Temple's bound with a proved gap for a 16-site piece of the square lattice in the Hubbard model

The sites, with one orbital each, lie on a square grid:

 1   2   3   4
 5   6       7   8   9
    10  11  12  13  14
                15  16

The 20 nearest-neighbour bonds are 1–2–3–4, 5–6, 7–8–9, 10–11–12–13–14, 15–16, 1–5, 2–6, 4–7, 6–10, 7–12, 8–13, 9–14, 13–15 and 14–16. The Hamiltonian is H = −t Σ hᵢⱼ + U Σ nᵢ↑nᵢ↓, where hᵢⱼ = Σσ (c†ᵢσ cⱼσ + h.c.) hops along a bond. Here t = 1 and U = 4, so energies are in units of t.

With four electrons and total spin 0, this finite lattice model has 5,440 multiplets, with energies E₀ ≤ E₁ ≤ …. We bound E₀ from both sides, using only products of the Hamiltonian with vectors.

Bounds are rounded outwards: lower ones (including Temple's ρ) down, and upper ones (the mean energies) up. Differences and percentages come from the printed numbers.

Temple's inequality says that a state with mean energy m and variance σ² gives E₀ ≥ m − σ²/(ρ − m), provided that m < ρ ≤ E₁. It follows from ⟨(H − E₀)(H − ρ)⟩ ≥ 0. A Ritz value for E₁ is an upper bound, so it can't serve as ρ. But the repulsion is positive, so no level Eⱼ falls as U grows, and at U = 0 all are known. The one-electron levels are ±2.7625, ±2.3101, ±1.7233, ±1.4899, ±1.0412, ±0.7663, ±0.3523 and ±0.2171. Listing their occupations from the lowest up, the free singlets begin:

level | occupations | energy
E₀ | 22 | −10.1452
E₁ | 211 | −9.5584
E₂ | 2101 | −9.3250
E₃ | 121 | −9.1060
E₄ | 202 | −8.9716
E₅ | 21001 | −8.8763

The free E₁ gives ρ = −9.559, but at U = 4 the best trial state has m = −9.41856282, which is above it. So start from E₃ ≥ −9.106 and raise U in steps, with the start and the steps planned from the numerical low spectrum up to the final U. Eⱼ ≥ x means that at most j levels lie below x, so finding i of them in a window under x leaves at most j − i below the window, there and at all larger U. Residuals verify each value to 10⁻⁴ (0.06 s in all, without the planning).

U | known | eigenvalues found below that | conclusion
0.9 | E₃ ≥ −9.106 | −9.11091 | E₂ ≥ −9.112
2.2 | E₂ ≥ −9.112 | −9.1192 | E₁ ≥ −9.120

So ρ = −9.120 is valid at U = 4, whereas such a chain from E₂ is estimated to end near −9.33. The trial states are Lanczos vectors grown from the free ground singlet, which has Σ⟨nᵢ↑nᵢ↓⟩ = 3×0.020 + 0.061 + 4×0.006 + 0.001 + 0.060 + 0.011 + 0.025 + 0.002 + 0.015 + 0.064 + 0.003 = 0.326, and so m ≈ −10.1452 + 4×0.326. The tridiagonal matrix begins with −8.84, −0.15, 1.66, 4.79, 0.89 on its diagonal and 2.08, 3.35, 6.82, 5.17 beside it. Lehmann's bound is Temple's for the vector of the same Krylov space that makes it highest. Widths are shares of the 0.579 that m gains in all.

Lanczos steps | m ≥ E₀ | σ² | ρ − m | Temple | width | Lehmann | width
0 | −8.840 | 4.32 | −0.280 | no bound | – | no bound | –
1 | −9.312 | 0.548 | 0.192 | −12.17 | 494% | −11.93 | 452%
2 | −9.367 | 0.257 | 0.247 | −10.41 | 180% | −10.07 | 121%
3 | −9.394 | 0.0747 | 0.274 | −9.67 | 48% | −9.59 | 34%
4 | −9.404 | 0.0434 | 0.284 | −9.56 | 27% | −9.486 | 14%
6 | −9.412 | 0.0124 | 0.292 | −9.455 | 7.4% | −9.431 | 3.3%
8 | −9.4162 | 0.00619 | 0.2962 | −9.438 | 3.8% | −9.4226 | 1.1%
10 | −9.4179 | 0.00222 | 0.2979 | −9.4254 | 1.3% | −9.4203 | 0.41%
12 | −9.41842 | 0.000519 | 0.29842 | −9.4202 | 0.31% | −9.41913 | 0.12%
15 | −9.418548 | 0.000062 | 0.298548 | −9.41876 | 0.037% | −9.418639 | 0.016%
20 | −9.41856282 | 0.00000185 | 0.29856282 | −9.418570 | 0.0012% | −9.418566 | 0.00055%

Taking E₀ ≈ −9.41856282, after three steps the upper bound is off by 0.025 and Temple's by 0.25. The inequality allows the admixed states to sit at ρ, 0.299 above E₀, while their typical excitation energy σ²/(m − E₀) is 0.0747/0.025 ≈ 3.0. The numerical E₁ ≈ −8.914 in place of ρ would narrow Temple's last bracket by a factor of 1.69. Temple's last bound is −9.418570, and Lehmann's best gives −9.418566 ≤ E₀ ≤ −9.41856282. This singlet is nondegenerate, with the next at least 0.29856282 higher.